The lowest energy per electron in the attractive Hubbard model on the honeycomb lattice

Spin-½ electrons move on an infinite two-dimensional lattice with sites A and B in each cell. Each cell's bonds, with the far end's cell offset in brackets, are A–B, B–A(1,0), B–A(0,1). Each site has three bonds.

  H = −Σ_bonds t T_ij + Σ_sites U d_i,

with T_ij = Σ_σ (c†_iσ c_jσ + h.c.), n_i = n_i↑ + n_i↓ and d_i = n_i↑ n_i↓. Here t = 1 and U = −2. What is the least x = x_c for which H + xN ≥ 0 at every electron number N? Then −x_c is the infimum of the energy per electron.

Bounds are rounded outwards (lower ones down, upper ones up), and Lanczos's values of Δ up; a tiny safety margin can shift even round values. Percentages come from the printed bounds.

A lower bound on x_c. A pair of energy Δ shows that x_c ≥ −Δ/2. At wave vector k the one-electron levels solve ε² − 3 − 2 cos k₁ − 2 cos k₂ − 2 cos(k₁ − k₂) = 0. Apply c†_A↑ c†_A↓ + c†_B↑ c†_B↓, summed over the cells R with phase exp(ik·R) at k = (0, 0), to the empty lattice. Lanczos's recursion from this state has the diagonal elements −2, 0, 0, 0, 0 and squared couplings 12, 8, 12, 20/3. Two vectors give Δ = −1 − √(1 + 12) ≤ −4.6055, and further ones −5.2360, −5.6166 and −5.7503.
A larger basis has every configuration, up to translation, that H reaches in a few steps from a pair within one site. With 128 of them, the lowest Δ is about −5.905 at k = (0, 0), −5.535 at (0, π/2), −4.688 at (0, π), −5.416 at (π/3, −π/3), −4.245 at (2π/3, −2π/3), −5.262 at (2π/3, 2π/3) and −4.854 at (π, π/2). At k = (0, 0) the proved bounds are:
steps | configurations | x_c is at least
1 | 8 | 2.3027
2 | 20 | 2.6180
3 | 38 | 2.8083
4 | 62 | 2.8812
6 | 128 | 2.9526
9 | 272 | 2.9876
12 | 470 | 2.9985
One electron at k = (0, 0) has energy at most −3.0000, so x_c ≥ 3, which is better.

An upper bound. Spread the terms of one cell of H + xN over equivalent places in a cluster operator h. The whole is then a positive sum of symmetric copies of h, so if the empty state is lowest in each, it is an exact ground state. The table has the least x for which this was proved, with each type of term's total shared equally and with the shares optimized. All sites are equivalent. Sites are named by position, so B10 is site B of cell (1,0).
row | sites | bonds | equal weights | optimized | excess over 3 | seconds
(a) | A00 B00 | 1 | 3.542 | 3.542 | 18% | <0.1
(b) | A00 B00 A01 | 2 | 3.611 | 3.387 | 13% | <0.1
(c) | A00 B00 A01 A10 | 3 | 3.849 | 3.303 | 10% | <0.1
(d) | A01 B01 A10 B10 A11 | 4 | 3.564 | 3.264 | 8.8% | <0.1
(e) | A00 B00 A01 B01 A10 | 4 | 3.803 | 3.255 | 8.5% | <0.1
(f) | B00 A01 B01 A10 B10 A11 | 6 | 3.235 | 3.235 | 7.8% | 0.1
(g) | A01 B01 A02 B10 A11 B11 | 5 | 3.905 | 3.221 | 7.4% | 0.1
(h) | A00 B00 A01 B01 A10 B10 A11 | 7 | 3.382 | 3.202 | 6.7% | 0.6
(i) | A01 B01 A02 B02 B10 A11 B11 | 6 | 3.876 | 3.197 | 6.6% | 0.7
(j) | A01 B01 A02 A10 B10 A11 B11 A20 | 7 | 3.922 | 3.179 | 6.0% | 3

Row (a), with sites numbered from 1 as listed, has bonds 12. At x = 3.55, take
  h = −3 T_12 − 4(d_1 + d_2)/2 + 7.1(n_1 + n_2)/2.
With 1, 2, … electrons the lowest levels are all positive: about 0.55, 0.02, 5.65, 10.20. So x_c ≤ 3.55. The table's 3.542 has a separate certificate, not shown, with less rounded coefficients.

Row (b) has bonds 12 23. At x = 3.39, take
  h = −3(T_12 + T_23)/2 − 1.228(d_1 + d_3)/2 − 2.772 d_2 + 3.005(n_1 + n_3)/2 + 3.775 n_2.
The levels are all positive: about 0.23, 0.005, 1.31, 2.30, 6.49, 9.56. So x_c ≤ 3.39. The table's 3.387 has a separate certificate.

Row (d) has bonds 12 25 34 45. At x = 3.27, take
  h = −0.834(T_12 + T_34)/2 − 2.166(T_25 + T_45)/2 − 0.133(d_1 + d_3)/2 − 2.159(d_2 + d_4)/2 − 1.708 d_5 + 0.703(n_1 + n_3)/2 + 3.348(n_2 + n_4)/2 + 2.489 n_5.
The levels are all positive: about 0.07, 0.005, 0.21, 0.37, 0.92, 1.37, 2.80, 3.84, 6.82, 9.08. So x_c ≤ 3.27. The table's 3.264 has a separate certificate.

Row (f) has bonds 12 14 23 36 45 56. At x = 3.24, take
  h = −3(T_12 + T_14 + T_23 + T_36 + T_45 + T_56)/6 − 4(d_1 + d_2 + d_3 + d_4 + d_5 + d_6)/6 + 6.48(n_1 + n_2 + n_3 + n_4 + n_5 + n_6)/6.
The levels are all positive: about 0.08, 0.004, 0.47, 0.67, 1.15, 1.39, 2.64, 3.65, 4.95, 5.98, 7.55, 8.96. So x_c ≤ 3.24. The table's 3.235 has a separate certificate.

Row (j) is best, and equal weights reach only 3.235. Result: 3 ≤ x_c ≤ 3.179. So no larger complex can lie more than 0.179 per electron below the best of the trial states. The upper bound comes from row (j), by a separate certificate that is not shown.